Five strictly correlated electrons in a dome-shaped cloud

In continuous three-dimensional space, five electrons have a density ρ ∝ (1 − r²/4)^(3/2) for r < 2. Pairs at distance d repel with w = 1/d. V is the least mean repulsion of any plan, a joint distribution of the 5 positions with density ρ.

Bounds on V and on integrals are rounded outwards (lower ones down, upper ones up), and percentages come from the printed numbers unless stated otherwise. The tangent's constant term is rounded down.

For a closed-form bound, project each position stereographically to a unit vector X in four dimensions, with r = 1.2 on the equator. Then 1/d = cc′/|X − X′| for c² = 2.4/(1.44 + r²). By its tangent in |X − X′|² near 1.55², 1/|X − X′| is at least 0.6991 + 0.2685 X·X′. The pair sums are squares of Σc and ΣcX less self-terms, and a mean square is at least the squared mean. With ∫ρc ≥ 4.670, ∫ρc² ≤ 4.464 and |∫ρcX| ≥ 0.56, this gives V ≥ ½[0.6991(4.670² − 4.464) + 0.2685(0.56² − 4.464)] ≥ 5.50.

Upper bounds. The mean number N(r) within r is 1, 2, … at r = 0.820, 1.08, 1.29, 1.52. Cut ρ into 2000 thin shells of equal weight, deal them into 400 equally likely configurations, optimize each one's angles and rotate it at random. Placing electrons at N(r) = t, 1 + t, 2 + t, … for 0 < t < 1 gives V ≤ 5.6038, the zigzag t, 2 − t, 2 + t, 4 − t, 4 + t gives 5.5725, and annealing the deal gives 5.5647 (4 s).

Lower bounds. Suppose w ≥ g = u(r) + u(r′) + Σ_{l≤L} K_l(r, r′) P_l(cos θ) at all radii and mutual angles θ, where each kernel K_l is positive semidefinite. Summed over all pairs and self-pairs, its term is a sum of squared multipole moments, which average at least those of ρ (zero for l > 0). So V ≥ 4∫ρu + ½∬ρρK₀ − ½Σ∫ρK_l(r, r). A semidefinite program finds g in 16 radial splines, and interval arithmetic checks it everywhere, lowering it slightly where needed. Gaps to the best plan are relative to its repulsion:
L | unknowns | V ≥ | gap | time | g at r = r′ = 1.2
0 | 136 | 4.4806 | 19% | 5 s | 0.417
1 | 272 | 5.5123 | 0.94% | 6 s | 0.580 + 0.211 cos θ
2 | 408 | 5.5590 | 0.10% | 7 s | 0.619 + 0.267 cos θ + 0.064 P₂
3 | 544 | no gain | 0.10% | 6 s | 0.620 + 0.267 cos θ + 0.064 P₂
4 | 680 | no gain | 0.10% | 6 s | 0.620 + 0.267 cos θ + 0.064 P₂
Terms of g under 0.0005 in size are left out.

So 5.5590 ≤ V ≤ 5.5647. What follows is uncertified. In the best plan, multipole fluctuations account for 20% of the unrounded gap (l = 2). The rest is any other l, w − g on the plan's pairs, and discretization.

The bound's derivative approximates the Kantorovich potential v = δV/δρ; a trap −v would balance the repulsion. The last three columns are averages over the best plan, for an electron at r and for the count within r:
r | N(r) | ρ | v − v(1.8) | r² × outward force | distance to nearest neighbour | count's variance
0.46 | 0.20 | 0.47 | 1.29 | 0.17 | 1.4 | 0.16
0.68 | 0.60 | 0.42 | 1.09 | 0.45 | 1.5 | 0.24
0.84 | 1.06 | 0.38 | 0.929 | 0.73 | 1.5 | 0.22
0.97 | 1.54 | 0.34 | 0.793 | 0.97 | 1.5 | 0.29
1.1 | 2.10 | 0.30 | 0.657 | 1.22 | 1.5 | 0.48
1.2 | 2.56 | 0.26 | 0.553 | 1.45 | 1.5 | 0.41
1.3 | 3.03 | 0.22 | 0.452 | 1.73 | 1.5 | 0.11
1.4 | 3.50 | 0.18 | 0.353 | 1.95 | 1.6 | 0.25
1.5 | 3.93 | 0.15 | 0.258 | 2.13 | 1.6 | 0.10
1.6 | 4.32 | 0.11 | 0.167 | 2.30 | 1.7 | 0.22
1.8 | 4.85 | 0.042 | 0 | 2.60 | 1.6 | 0.13

How closely the rounded series for g follow w at r = r′ = 1.2:
θ | w | L = 1 | L = 2 | L = 4
15° | 3.192 | 0.784 | 0.934 | 0.935
30° | 1.610 | 0.763 | 0.890 | 0.891
45° | 1.089 | 0.729 | 0.824 | 0.825
60° | 0.833 | 0.686 | 0.745 | 0.746
75° | 0.684 | 0.635 | 0.663 | 0.664
90° | 0.589 | 0.580 | 0.587 | 0.588
105° | 0.525 | 0.525 | 0.524 | 0.525
120° | 0.481 | 0.475 | 0.478 | 0.479
150° | 0.431 | 0.397 | 0.428 | 0.429
180° | 0.417 | 0.369 | 0.416 | 0.417

Each program's dual is a relaxed pair distribution. In any plan 5 + 2⟨Σ_{i<j} P_l(cos θ)⟩ is a mean square, but these distributions need to keep it nonnegative only for l ≤ L:
l | L = 1 | L = 2 | L = 4 | plan
1 | 0.1 | 0.1 | 0.1 | 0.1
2 | −2.9 | 0.3 | 0.3 | 0.5
3 | 11 | 5 | 5 | 7
4 | 8 | 12 | 12 | 8
5 | −0.9 | −0.6 | −0.4 | 3
6 | 5 | 6 | 5 | 4

Some of the plan's configurations, as radii and angles from the outermost, with their repulsion before rounding:
1.9 at 0°, 1.3 at 138°, 1.2 at 105°, 1.2 at 102°, 0.37 at 47°: repulsion 5.43
1.8 at 0°, 1.3 at 136°, 1.3 at 115°, 0.96 at 88°, 0.53 at 69°: repulsion 5.53
1.7 at 0°, 1.4 at 155°, 1.2 at 102°, 0.89 at 88°, 0.64 at 79°: repulsion 5.58
1.7 at 0°, 1.4 at 150°, 1.2 at 106°, 0.78 at 83°, 0.72 at 81°: repulsion 5.58
1.5 at 0°, 1.5 at 161°, 1.2 at 99°, 0.79 at 87°, 0.76 at 86°: repulsion 5.60